Ising model on the square-kagome lattice, with J₁, J₂, J₃, J₄, J₆ and J₇

The infinite square-kagome lattice has sites (−1,−1), (1,−1), (−1,1), (1,1) of type A and (3,0), (0,3) of type B, repeated with periods (6,0) and (0,6), with metric R² = x² + y². Each site has a spin σ = ±1, and H = Σ J σᵢσⱼ, counting each pair once, with couplings labelled by symmetry class.

class | R² | example | pairs per site
1 | 4 | (−1,1) to (1,1), A–A | 2/3
2 | 5 | (1,1) to (3,0), A–B | 4/3
3 | 8 | (−1,−1) to (1,1), A–A | 1/3
4 | 16 | (1,1) to (5,1), A–A | 2/3
6 | 18 | (3,0) to (0,3), B–B | 2/3
7 | 20 | (1,−1) to (5,1), A–A | 2/3

Bound the ground-state energy per site, E₀, for (J₁, J₂, J₃, J₄, J₆, J₇) = (20, −14, 13, −8, 3, 1), (6, −6, 3, 6, −6, 5), (6, 2, 3, 4, 1, 4), (5, 5, 1, −2, 1, 1) and (−5, 1, −1, −1, 2, 3).

With spatial averages C = ⟨σᵢσⱼ⟩, the energy per site is E = (2/3)J₁C₁ + (4/3)J₂C₂ + (1/3)J₃C₃ + (2/3)J₄C₄ + (2/3)J₆C₆ + (2/3)J₇C₇. An inequality that holds in every state of a small cluster can be averaged over all the cluster's symmetry images. That makes it a linear constraint on these moments in any configuration, periodic or not. Below, a, b, c, … are the values on a cluster's sites, in order, and brackets give the classes of their pairs. Each step adds a constraint that the last optimum violates, and minimizes E again. The steps were picked from a wider search, with the final certificate known.

For (20, −14, 13, −8, 3, 1), E = (40/3)C₁ − (56/3)C₂ + (13/3)C₃ − (16/3)C₄ + 2C₆ + (2/3)C₇. Term by term, E ≥ −133/3 at the moments (C₁, C₂, C₃, C₄, C₆, C₇) = (−1, 1, −1, 1, −1, −1).
On the triangle a (1,−1), b (3,0), c (1,1) [ac in class 1; ab, bc in 2], ⟨(a−b+c)²⟩ = 3 + 2C₁ − 4C₂ ≥ 1, as the sum is odd, so L₁ = 1 + C₁ − 2C₂ ≥ 0. It was −2 at the last optimum; now linear programming gives E ≥ −77/3 at (−1, 0, −1, 1, −1, −1).
On the right triangle a (1,−1), b (−1,1), c (1,1) [ac, bc in 1; ab in 3], (a+b+c)² ≥ 1 gives L₂ = 1 + 2C₁ + C₃ ≥ 0. It was −2; now E ≥ −65/3 at (0, 1/2, −1, 1, −1, −1).
On (3,0), (1,1), (0,3) [ab, bc in 2; ac in 6], (a−b+c)² ≥ 1 gives L₃ = 1 − 2C₂ + C₆ ≥ 0. It was −1; now E ≥ −59/3 at (0, 1/2, −1, 1, 0, −1).
On (1,−1), (1,1), (5,1) [ab in 1; bc in 4; ac in 7], (a−b+c)² ≥ 1 gives L₄ = 1 − C₁ − C₄ + C₇ ≥ 0. It was −1; now E ≥ −19 at (0, 1/2, −1, 1, 0, 0).
The certificate is E + 19 = (22/3)L₁ + (10/3)L₂ + 2L₃ + (2/3)L₄ + (1 + C₃) + (14/3)(1 − C₄), in which no term is negative. From above, a search of periodic cells suggests σ = −1 only where 2x + y ≡ 1 mod 4 (12-site cell). Per cell 4 of 8, 4 of 16, 4 of 4, 0 of 8, 4 of 8 and 4 of 8 pairs are antiparallel, which matches the optimum, so E₀ = −19.
Relative to the ordering energy (a uniformly random configuration’s energy minus this one’s), 19, the gap went 133%, 35%, 14%, 3.5%, 0, and dropping one constraint reopens it to 67% (L₁), 35% (L₂), 11% (L₃) or 3.5% (L₄). In this structure (3,0) and (3,6) and their periodic copies can each change at no cost, and no two share a term, so the residual entropy is at least (1/6) ln 2 per site.

For (6, −6, 3, 6, −6, 5), E = 4C₁ − 8C₂ + C₃ + 4C₄ − 4C₆ + (10/3)C₇. With L₁ to L₄, E ≥ −49/3 at (0, 1/2, −1, −1, 1, −1).
On (3,0), (1,1), (5,1) [ab, ac in 2; bc in 4], (b+c−a)² ≥ 1 gives L₅ = 1 − 2C₂ + C₄ ≥ 0. It was −1; now E ≥ −43/3 at (−1, 0, 1, −1, 1, −1).
On the sites of L₄, (a+b+c)² ≥ 1 gives L₆ = 1 + C₁ + C₄ + C₇ ≥ 0. It was −2; now E ≥ −37/3 at (0, 1/2, −1, 0, 1, −1).
On (1,−1), (3,0), (5,1) [ab, bc in 2; ac in 7], (a−b+c)² ≥ 1 gives L₇ = 1 − 2C₂ + C₇ ≥ 0. It was −1; now E ≥ −97/9 at (−1/3, 1/3, −1/3, −1/3, 1, −1/3).
On a (1,−1), b (5,−1), c (3,0), d (1,1), e (5,1) [ad, be in 1; ac, bc, cd, ce in 2; ab, de in 4; ae, bd in 7], ⟨(a+b−c+d+e)²⟩ = 5 + 4C₁ − 8C₂ + 4C₄ + 4C₇ ≥ 1, so L₈ = 1 + C₁ − 2C₂ + C₄ + C₇ ≥ 0. It was −2/3; now E ≥ −9 at (0, 1/2, −1, 0, 1, 0).
The certificate is E + 9 = (1/3)L₂ + (2/3)L₅ + (10/3)L₈ + (2/3)(1 + C₃) + 4(1 − C₆). Take σ = −1 only at (1,−1), (1,1), (−1,5), (−1,7), with periods (6,0), (0,12) (12-site cell). Per cell 4 of 8, 8 of 16, 4 of 4, 8 of 8, 0 of 8 and 4 of 8 pairs are antiparallel, and the moments are (0, 0, −1, −1, 1, 0), so E₀ = −9.
Relative to the ordering energy, 9, the gap went 81%, 59%, 37%, 20%, 0, and dropping one constraint reopens it to 7.4% (L₂), 7.4% (L₅) or 20% (L₈). The simpler choice of σ = +1 only where y ≡ 1 mod 3 (6-site cell) has moments (0, 0, −1, 0, 1, −1), so the certificate's nonzero term is L₅ = 1, and it lies (2/3)·1 = 2/3 above the lower bound.

For (6, 2, 3, 4, 1, 4), E = 4C₁ + (8/3)C₂ + C₃ + (8/3)C₄ + (2/3)C₆ + (8/3)C₇. With L₁ to L₈, E ≥ −7 at (0, −1, −1, −1, −1, 0).
On the sites of L₃, (a+b+c)² ≥ 1 gives L₉ = 1 + 2C₂ + C₆ ≥ 0. It was −2; now E ≥ −17/3 at (0, −1, −1, −1, 1, 0).
On the sites of L₇, (a+b+c)² ≥ 1 gives L₁₀ = 1 + 2C₂ + C₇ ≥ 0. It was −1; now E ≥ −5 at (−1, −1, 1, −1, 1, 1).
On the sites of L₅, (a+b+c)² ≥ 1 gives L₁₁ = 1 + 2C₂ + C₄ ≥ 0. It was −2; now E ≥ −14/3 at (0, −1/4, −1, −1/2, −1/2, −1/2).
On the sites of L₈, ⟨(a+b+c+d+e)²⟩ = 5 + 4C₁ + 8C₂ + 4C₄ + 4C₇ ≥ 1, so L₁₂ = 1 + C₁ + 2C₂ + C₄ + C₇ ≥ 0. It was −1/2; now E ≥ −13/3 at (0, 0, −1, −1, −1, 0).
The certificate is E + 13/3 = (2/3)L₂ + (2/3)L₈ + 2L₁₂ + (1/3)(1 + C₃) + (2/3)(1 + C₆). Take σ = −1 only where y ≡ 3, 5 mod 6 (6-site cell). Per cell 2 of 4, 4 of 8, 2 of 2, 2 of 4, 4 of 4 and 4 of 4 pairs are antiparallel, and the moments are (0, 0, −1, 0, −1, −1), so E₀ = −13/3.
Relative to the ordering energy, 13/3, the gap went 62%, 31%, 15%, 7.7%, 0, and dropping one constraint reopens it to 31% (L₂) or 7.7% (L₁₂). Dropping just L₈ costs nothing.

For (5, 5, 1, −2, 1, 1), E = (10/3)C₁ + (20/3)C₂ + (1/3)C₃ − (4/3)C₄ + (2/3)C₆ + (2/3)C₇. With L₁ to L₁₂, E ≥ −29/3 at (−1, −1, 1, 1, 1, 1).
On the sites of L₁, (a+b+c)² ≥ 1 gives L₁₃ = 1 + C₁ + 2C₂ ≥ 0. It was −2; now E ≥ −17/3 at (−1, 0, 1, 1, −1, −1).
The certificate is E + 17/3 = (1/3)L₂ + (2/3)L₉ + (2/3)L₁₀ + 2L₁₃ + (2/3)(1 + C₁) + (4/3)(1 − C₄). Take σ = −1 only at (0,−3), (−1,−1), (1,1), (5,1), (0,3), (1,5), with periods (6,6), (6,−6) (12-site cell). Per cell 8 of 8, 8 of 16, 0 of 4, 0 of 8, 8 of 8 and 8 of 8 pairs are antiparallel, which matches the optimum, so E₀ = −17/3.
Relative to the ordering energy, 17/3, the gap went 71%, 0, and dropping one constraint reopens it to 12% (L₂) or 71% (L₁₃). Dropping just L₉ or L₁₀ costs nothing. For general couplings the multipliers are J₃/3 on L₂, 2J₆/3 on L₉, 2J₇/3 on L₁₀, (2J₂ − 2J₆ − 2J₇)/3 on L₁₃, (2J₁ − 2J₂ − 2J₃ + 2J₆ + 2J₇)/3 on (1 + C₁) and −2J₄/3 on (1 − C₄). Varying J₇ alone, the proof holds for 0 ≤ J₇ ≤ 4.

For (−5, 1, −1, −1, 2, 3), E = −(10/3)C₁ + (4/3)C₂ − (1/3)C₃ − (2/3)C₄ + (4/3)C₆ + 2C₇. With L₁ to L₁₃, E ≥ −19/3 at (1, 0, 1, −1, −1, −1).
The certificate is E + 19/3 = (2/3)L₄ + (2/3)L₉ + (8/3)(1 − C₁) + (1/3)(1 − C₃) + (2/3)(1 + C₆) + (4/3)(1 + C₇). Take σ = −1 only at (0,−3), (−1,−1), (1,−1), (−1,1), (1,1), (0,3), with periods (6,6), (6,−6) (12-site cell). Per cell 0 of 8, 8 of 16, 0 of 4, 8 of 8, 8 of 8 and 8 of 8 pairs are antiparallel, which matches the optimum, so E₀ = −19/3.
Relative to the ordering energy, 19/3, dropping one constraint reopens the gap to 21% (L₄). Dropping just L₉ costs nothing. As C₄ = −1 − L₄ + (1 − C₁) + (1 + C₇), and C₄ ≥ −1 always, any configuration within ε of E₀ has −1 ≤ C₄ ≤ −1 + (3/4)ε.

The searches whose results were kept took 0.3 s.